The best shape of cluster for the attractive Hubbard model on a chain with hexagons and five sites per cell at n = 4/5

Spin-½ electrons move on an infinite one-dimensional lattice with sites A, B, C, D and E in each cell. Each cell's bonds, with the far end's cell offset in brackets, are of two types:
  α: A–B, C–D(1)
  β: B–E, C–E, D–E, A–E(1)
Coordination numbers are 2 for A, B, C and D, and 4 for E.

  H = −Σ_bonds t T_ij + Σ_sites U d_i,

with T_ij = Σ_σ (c†_iσ c_jσ + h.c.), n_i = n_i↑ + n_i↓ and d_i = n_i↑ n_i↓. Here t = 1 and U = −2. There are n = 4/5 electrons per site, or 4 per cell, and e is the ground-state energy per site.

Which of these clusters of six sites gives the highest lower bound on e? Sites are named by position, so B1 is site B of cell 1.
  (a) A0 B0 E0 A1 B1 E1
  (b) A0 B0 C0 E0 B1 E1
  (c) A0 B0 C0 D0 E0 E1
  (d) A0 B0 B1 C1 D1 E1
  (e) A0 B0 C0 D0 E0 D1
  (f) A0 B0 C0 E0 D1 E1

Bounds are rounded outwards (lower ones down, upper ones up). Gaps come from the printed numbers.

Averaging a ground state over the lattice's symmetries keeps its energy and gives equivalent terms equal means. The equivalent sites are A ~ B ~ C ~ D. So if a cluster operator h has the same total coefficient, for each type of term, as one cell of H − μ Σ n_i, then 5e − 4μ = ⟨h⟩, which is at least the lowest level λ of h over all sectors of particle number and Sᶻ. Each bound has its own best μ, and a cluster's means refer to a mixture of the lowest states of h with the right density. A cell has two α bonds and four β bonds, so with the sites numbered as listed, equal weights are:
cluster | bonds | shape | weight of a bond (α, β) | of a site (A, E)
(a) | α 12 45, β 16 23 56 | path | 1, 4/3 | 1, 1/2
(b) | α 12, β 16 24 34 56 | path | 2, 1 | 1, 1/2
(c) | α 12, β 16 25 35 45 | tree | 2, 1 | 1, 1/2
(d) | α 12, β 16 36 46 56 | tree | 2, 1 | 4/5, 1
(e) | α 12 36, β 25 35 45 | tree | 1, 4/3 | 4/5, 1
(f) | α 12 35, β 16 24 34 56 | 6-ring | 1, 1 | 1, 1/2

Upper bounds come from trial states. Uncorrelated sites, filled at random so as to minimize just the on-site terms, have energy −0.8. A BCS state (on-site pair amplitudes up to 0.23) gives e ≤ −1.6212. Matrix-product states of bond dimension 16, 40 and 100 give e ≤ −1.6370, −1.6593 and −1.6635. A gap is the distance from a lower bound to −1.6635, relative to the energy −0.8 + 1.6635 = 0.8635 gained over the uncorrelated sites.

Each bound is at its best μ. N lists the particle numbers in one optimal mixture, with uncertified probabilities.
cluster | equal weights | optimized weights | gap | N | seconds
(a) | −1.9837 | −1.8930 | 27% | 4 (0.434), 5 (0.143), 6 (0.423) | 0.4
(b) | −1.9996 | −1.8938 | 27% | 4 (0.51), 6 (0.49) | 0.2
(c) | −1.9713 | −1.8269 | 19% | 4 (0.66), 6 (0.20), 7 (0.14) | 0.4
(d) | −1.9970 | −1.7798 | 13% | 2 (0.12), 4 (0.61), 8 (0.26), others (0.01) | 0.4
(e) | −1.8781 | −1.8241 | 19% | 4 (0.57), 5 (0.08), 6 (0.35) | 0.3
(f) | −1.8301 | −1.8301 | 19% | 4 (0.41), 6 (0.59) | 0.1

Cluster (d) is best after optimization, while with equal weights (f) is best. More bonds do not settle it: (f) has 6, against 5 in (d). Reweighting helps (d) most, by 0.2172.

The weights of (b), at μ = −1.48, round to
  h = −2 T_12 − 2.86(T_16 + T_24)/2 − 1.14(T_34 + T_56)/2 − 7.91(d_1 + d_2)/2 − 0.09(d_3 + d_5)/2 − 2(d_4 + d_6)/2 + 5.67(n_1 + n_2)/2 + 0.25(n_3 + n_5)/2 + 1.48(n_4 + n_6)/2.
With 0, 1, 2, … electrons the lowest levels are about 0.00, −0.83, −2.43, −2.88, −3.546, −3.523, −3.551, −3.11, −2.73, −1.41, −0.47, 2.89, 4.80. The proved minimum gives e ≥ [−3.5515 − 1.48 × 4]/5 = −1.8943. A separate certificate, not shown, has less rounded coefficients, and its own minimum over all particle numbers gives −1.8938.

The weights of (e), at μ = −1.65, round to
  h = −2(T_12 + T_36)/2 − 3.13(T_25 + T_35)/2 − 0.87 T_45 − 0.95(d_1 + d_6)/2 − 7.22(d_2 + d_3)/2 + 0.17 d_4 − 2 d_5 + 1.44(n_1 + n_6)/2 + 5.14(n_2 + n_3)/2 + 0.02 n_4 + 1.65 n_5.
The levels are about 0.00, −0.90, −2.40, −2.34, −2.518, −2.522, −2.524, −1.77, −1.12, 0.52, 1.56, 4.48, 6.50. The proved minimum gives e ≥ [−2.5241 − 1.65 × 4]/5 ≥ −1.8249. A separate certificate with less rounded coefficients gives −1.8241.

For (d), at μ = −1.68, h is the sum over rows of the coefficient times the average of the operators.
operators | equal share | mean at equal shares (uncertified) | optimized coefficient, rounded
T_ij on β bonds, total −4:
  T_16 | 1/4 | 0.50 | −1.77
  T_36, T_46, T_56 | 3/4 | 1.07 | −2.23
d_i on A, B, C and D, total −8:
  d_1 | 1/5 | 0.29 | −6.33
  d_2 | 1/5 | 0.31 | −1.67
  d_3, d_4, d_5 | 3/5 | 0.17 | 0
n_i on A, B, C and D, total 6.72:
  n_1 | 1/5 | 0.99 | 4.73
  n_2 | 1/5 | 1.02 | 1.99
  n_3, n_4, n_5 | 3/5 | 0.54 | 0
The terms that leave no choice add −2 T_12 − 2 d_6 + 1.68 n_6.
The levels are about 0.00, −0.90, −2.173, −2.173, −2.180, −2.180, −2.180, −2.180, −2.180, −0.57, 0.56, 4.57, 6.80. The proved minimum gives e ≥ [−2.1798 − 1.68 × 4]/5 ≥ −1.7800. A separate certificate with less rounded coefficients gives −1.7798. Equal weights let ⟨T_36⟩ exceed ⟨T_16⟩ by 0.57, and the optimum brings both to about 0.92.

The gap 0.1163 of (d) splits among the terms of H by the difference of their uncertified means:
term | coefficient per site | mean in the bound | in the best trial state | part of the gap
T_ij on α bonds | −0.4 | 1.4184 | 1.1884 | 0.092
T_ij on β bonds | −0.8 | 0.9175 | 0.8937 | 0.019
d_i on A, B, C and D | −1.6 | 0.2516 | 0.2314 | 0.032
d_i on E | −0.4 | 0.1895 | 0.2577 | −0.027

Two shapes can share H, each adding its own λ. Pairing (d) with (f) gives −1.7507, with (a) −1.7786, with (b) −1.7796 and with (c) −1.7796, and pairing it with (e) gains nothing at this precision.

Result: −1.7507 ≤ e ≤ −1.6635, a gap of 10%. The lower bound comes from pairing (d) with (f), by a separate certificate that is not shown. The best mean-field energy found, −1.6212, is too high by 0.0423 to 0.1295.

With U tripled, the optimized bounds become (a) −2.9932, (b) −2.9962, (c) −2.9424, (d) −2.9315, (e) −2.9484 and (f) −2.9705, so the lead is unchanged.